Testing whether energies add for a cosh-type well in two-dimensional hyperbolic space

(a) A particle in two-dimensional hyperbolic space of curvature −1 has H = −∇² + V with V = cosh⁴r + sech²r − 8 sech⁶r (ħ²/2m = 1), where r is the distance from a fixed point. E₀ is its lowest energy. The ground state has no node, so work among radial states. Here ∇²ψ = ψ″ + ψ′ coth r, with weight sinh r. Put y = sech²r ∈ (0, 1], so that y′ = −2y tanh r, tanh²r = 1 − y and V = 1/y² + y − 8y³. Let e₁ and e₂ be the corresponding energies with V replaced by V₁ = 1/y² and by V₂ = y − 8y³. Prove or refute the claim E₀ ≥ e₁ + e₂.
(b) As in (a), with V = cosh⁴r + sech²r − 12 sech⁶r (which becomes 1/y² + y − 12y³) and V₂ = y − 12y³.
(c) As in (a), with V = cosh⁴r + sech²r − 36 sech⁶r (which becomes 1/y² + y − 36y³) and V₂ = y − 36y³.

Bounds are rounded outwards (lower ones down, upper ones up). Percentages and bounds on e₁ + e₂ come from the rounded numbers as printed.

(a) Adding the two Hamiltonians counts the kinetic energy twice, so the claim is not automatic. For real W(r), integrating ‖ψ′ + Wψ‖² by parts gives H = A†A + U, with A = d/dr + W and U = V + div W − W², where div W = W′ + W coth r. As A†A ≥ 0, H ≥ inf U, and a number lies under U if the difference can be written with no negative term.

For V₁. With W = (a/y + b) tanh r, U = (1 − a²)/y² + (a² − 2ab + 3a)/y + 2ab − b² − a + b + (b² + b)y, and inf U is largest near a = 1.00 and b = 1.29. For W = (1/y + 4/3) tanh r,
  div W = 3/y + 1/3 + 4y/3 and W² = 1/y² + 5/(3y) − 8/9 − 16y/9
  U = 4/(3y) + 11/9 + 28y/9
  y(U − 47/9) = 4/3 − 4y + 28y²/9 = 3(y − 2/3)² + y²/9 ≥ 0
so e₁ ≥ 47/9 > 5.22.

For V₂. With W = ay tanh r, U = (1 − a)y + (3a − a²)y² + (a² − 8)y³, and inf U is largest near a = 3.09. For W = 3y tanh r,
  div W = 9y² − 3y and W² = 9y² − 9y³
  U = y³ − 2y
  U + 9/8 = 9/8 − 2y + y³ = y(y − 2/3)² + (4/3)(y − 11/12)² + 1/216 ≥ 0
so e₂ ≥ −9/8 > −1.13.

For V. The state ψ = (sech r)^a has ⟨yⁿ⁺¹⟩/⟨yⁿ⟩ = (2a + 2n − 1)/(2a + 2n + 1), and kinetic energy 2a²/(2a + 1). So ⟨H⟩ = 2a²/(2a + 1) + (2a − 1)/(2a − 5) + (2a − 1)/(2a + 1) − 8(2a − 1)/(2a + 5), which has a minimum near a = 4.44, and a = 4 gives E₀ ≤ 32/9 + 7/3 + 7/9 − 56/13 = 92/39 < 2.36.

So E₀ ≤ 2.36 < 4.09 ≤ e₁ + e₂, and the claim is false. Numerically (uncertified) e₁ ≈ 5.493, e₂ ≈ −0.540 and E₀ ≈ 2.194, so the sum is off by 34% of the zero-point energy (8.19).

(b) For V₁. With W = a tanh r, U = 1/y² + a − a² + (a² + a)y, and inf U is largest near a = 2.29. For W = (5/2) tanh r,
  div W = 5/2 + 5y/2 and W² = 25/4 − 25y/4
  U = 1/y² − 15/4 + 35y/4
  y²(U − 17/4) = 1 − 8y² + 35y³/4 = (y − 3/5)²(31/16 + 35y/4) + (9/16)(y − 11/15)² ≥ 0
so e₁ ≥ 17/4 = 4.25.

For V₂. With W = ay tanh r, U = (1 − a)y + (3a − a²)y² + (a² − 12)y³, and inf U is largest near a = 4.28. For W = 4y tanh r,
  div W = 12y² − 4y and W² = 16y² − 16y³
  U = −3y − 4y² + 4y³
  U + 25/8 = 25/8 − 3y − 4y² + 4y³ = (y − 7/8)²(3 + 4y) + (53/64 − 13y/16) ≥ 0
so e₂ ≥ −25/8 > −3.13.

For V. The state ψ = (sech r)^a has ⟨yⁿ⁺¹⟩/⟨yⁿ⟩ = (2a + 2n − 1)/(2a + 2n + 1), and kinetic energy 2a²/(2a + 1). So ⟨H⟩ = 2a²/(2a + 1) + (2a − 1)/(2a − 5) + (2a − 1)/(2a + 1) − 12(2a − 1)/(2a + 5), which has a minimum near a = 4.85, and a = 5 gives E₀ ≤ 50/11 + 9/5 + 9/11 − 36/5 = −2/55 < −0.03.

So E₀ ≤ −0.03 < 1.12 ≤ e₁ + e₂, and the claim is false. Numerically (uncertified) e₁ ≈ 5.493, e₂ ≈ −2.255 and E₀ ≈ −0.070, so the sum is off by 33% of the zero-point energy (9.93).

(c) For V₁. With W = a tanh r, U = 1/y² + a − a² + (a² + a)y, and inf U is largest near a = 2.29. For W = 2 tanh r,
  div W = 2 + 2y and W² = 4 − 4y
  U = 1/y² − 2 + 6y
  y²(U − 21/5) = 1 − 31y²/5 + 6y³ = (y − 2/3)²(1 + 6y) + (4/5)(y − 5/6)² ≥ 0
so e₁ ≥ 21/5 = 4.2.

For V₂. With W = ay tanh r, U = (1 − a)y + (3a − a²)y² + (a² − 36)y³, and inf U is largest near a = 8.79. For W = 9y tanh r,
  div W = 27y² − 9y and W² = 81y² − 81y³
  U = −8y − 54y² + 45y³
  U + 92/5 = 92/5 − 8y − 54y² + 45y³ = 45y(y − 5/6)² + 21(y − 157/168)² + 403/6720 ≥ 0
so e₂ ≥ −92/5 = −18.4.

For V. The state ψ = (sech r)^a has ⟨yⁿ⁺¹⟩/⟨yⁿ⟩ = (2a + 2n − 1)/(2a + 2n + 1), and kinetic energy 2a²/(2a + 1). So ⟨H⟩ = 2a²/(2a + 1) + (2a − 1)/(2a − 5) + (2a − 1)/(2a + 1) − 36(2a − 1)/(2a + 5), which has a minimum near a = 8.17, and a = 8 gives E₀ ≤ 128/17 + 15/11 + 15/17 − 180/7 = −20864/1309 < −15.93.

So E₀ ≤ −15.93 < −14.20 ≤ e₁ + e₂, and the claim is false. Numerically (uncertified) e₁ ≈ 5.493, e₂ ≈ −17.349 and E₀ ≈ −15.966, so the sum is off by 23% of the zero-point energy (18.0).